Hydrogen in a hard sphere with a transverse electric field and a magnetic field

In atomic units and without spin, H = ½(p + A)² − 1/r + 0.3x, with A = 0.1(−y, x, 0), in the continuum ball r < 4, with ψ = 0 at its wall. Enclose E, the lowest level with even parity in z. Levels are counted within that sector.

Bounds are rounded outwards (lower ones and floors down, upper ones up). Gaps come from the printed numbers.

Split off U = 0.3x + 0.005(x² + y²), which is at least −1.2 in the ball. The rest, including 0.1L_z, separates, and local energies bound its first levels:
level | orbital (m) | at least | with U = −1.2
1 | 1s | −0.4833 | −1.6833
2 | 2p (−1) | 0.0435 | −1.1565
3 | 2p (1) | 0.2435 | −0.9565
4 | 2s | 0.4202 | −0.7798
5 | 3d (−2) | 0.4213 | −0.7787
6 | 3d (0) | 0.6213 | −0.5787
7 | 3d (2) | 0.8213 | −0.3787
8 | 4f (−3) | 0.8430 | −0.3570
9 | 4f (−1) | 1.0430 | −0.1570
10 | 3p (−1) | 1.1615 | −0.0385
11 | 4f (1) | 1.2430 | 0.0430

Try f = (4 − r)Y(0, 0), where Y(ℓ, m) are normalized spherical harmonics with Condon–Shortley signs.
  xY(0, 0) = r[−(√6/6)Y(1, 1) + (√6/6)Y(1, −1)], and ⟨r⟩ = 2.
  (x² + y²)Y(0, 0) = r²[(2/3)Y(0, 0) − (2√5/15)Y(2, 0)], and ⟨r²⟩ = 32/7.
With ⟨½p²⟩ = 5/16 and ⟨1/r⟩ = 5/8, E ≤ 0.3125 − 0.625 + 8/525 ≤ −0.2972, and the variance is 0.3193. Temple's bound E ≥ ⟨H⟩ − variance/(ρ − ⟨H⟩) needs a floor ρ under level 2 but above ⟨H⟩, and −1.1565 is too low.

To raise it, replace U by sU − 1.2(1 − s), so that every level rises with s. A floor ρ for one level then stays valid at larger s. There, each negative root of (H − ρ)v = μ(H − ρ)²v in a basis gives a floor ρ + 1/μ for one of the levels below (Lehmann). With 455 polynomials, and each s chosen beforehand from their Ritz values:
s | floor used | new floors, from level 1 | seconds, given the matrices
0.05 | 0.0430 for level 11 | −1.6232, −1.0963, −0.8965, −0.7183, −0.7174, −0.5183, −0.3176, −0.2954, −0.0962, 0.0224 | 0.07
0.1 | 0.0224 for level 10 | −1.5637, −1.0377, −0.8384, −0.6576, −0.6547, −0.4586, −0.2570, −0.2340, −0.0358 | 0.06
0.2 | −0.0358 for level 9 | −1.4462, −0.9252, −0.7274, −0.5390, −0.5250, −0.3413, −0.1374, −0.1117 | 0.06
0.35 | −0.1374 for level 7 | −1.2742, −0.7671, −0.5707, −0.3665, −0.3261, −0.1701 | 0.06
0.45 | −0.1701 for level 6 | −1.1624, −0.6678, −0.4707, −0.2548, −0.1940 | 0.06
0.65 | −0.2548 for level 4 | −0.9463, −0.4798, −0.2784 | 0.06
0.85 | −0.2784 for level 3 | −0.7414, −0.3007 | 0.06
With ρ = −0.3007 as the floor for level 2, the single function f still gives nothing. Four orthogonal functions, each normalized, do better:
function | row of H | row of H² | coefficient
(4 − r)Y(0, 0) | −0.2973, 0.3408, −0.2619, 0.2619 | 0.4077, 0.1037, −0.0688, 0.0164 | 5
(4 − r)(r − 2)Y(0, 0) | 0.3408, 0.4553, −0.1732, 0.1732 | 0.1037, 1.1270, −0.3244, 0.2897 | −1
r(4 − r)Y(1, 1) | −0.2619, −0.1732, 0.3454, 0 | −0.0688, −0.3244, 0.5388, −0.1200 | 1
r(4 − r)Y(1, −1) | 0.2619, 0.1732, 0, 0.1454 | 0.0164, 0.2897, −0.1200, 0.4406 | −1
That mixture has ⟨H⟩ ≈ −14.4396/28 ≈ −0.5157, ⟨H²⟩ ≈ 11.8781/28 ≈ 0.4242 and variance 0.158, so −1.26 ≤ E ≤ −0.51.

Lehmann's lower bound is Temple's for the best mixture. Here it and Ritz's upper bound use polynomials in r, x, y and z that vanish at the wall, and Δ ≈ 0.427 is the distance to level 2.
degree | functions | Lehmann from −0.3007 | Ritz | gap/Δ | seconds, given the matrices
1 | 1 | no bound | −0.2972 | – | 0.003
2 | 4 | −1.21 | −0.53 | 1.6 | 0.005
3 | 10 | −0.79 | −0.58 | 0.49 | 0.003
4 | 20 | −0.616 | −0.595 | 0.049 | 0.004
5 | 35 | −0.5969 | −0.5957 | 0.0028 | 0.004
7 | 84 | −0.5957621 | −0.5957566 | 1.3e-5 | 0.007
9 | 165 | −0.595756808 | −0.595756796 | 2.8e-8 | 0.02
The first floor, −1.1565, is below E itself.

The best function has ⟨x⟩ ≈ −0.891 (f has 0) and ⟨x² + y²⟩ ≈ 2.59 (f has 3.05), and its largest weights are 0.7984 on Y(0, 0), 0.1202 on Y(1, −1), 0.0601 on Y(1, 1), 0.0132 on Y(2, −2) and 0.0037 on Y(2, 0) (uncertified).

Scaling the applied fields:
factor | steps in s | level 2's floor before | after | lower | upper
0.1 | 1 | 0.0135 | 0.1303 | −0.484262 | −0.484261
0.3 | 2 | −0.2465 | 0.0860 | −0.492323 | −0.492321
0.7 | 6 | −0.7665 | −0.0499 | −0.535176 | −0.535175
1 | 7 | −1.1565 | −0.3007 | −0.595757 | −0.595756
At factor 1.3 no bound was found.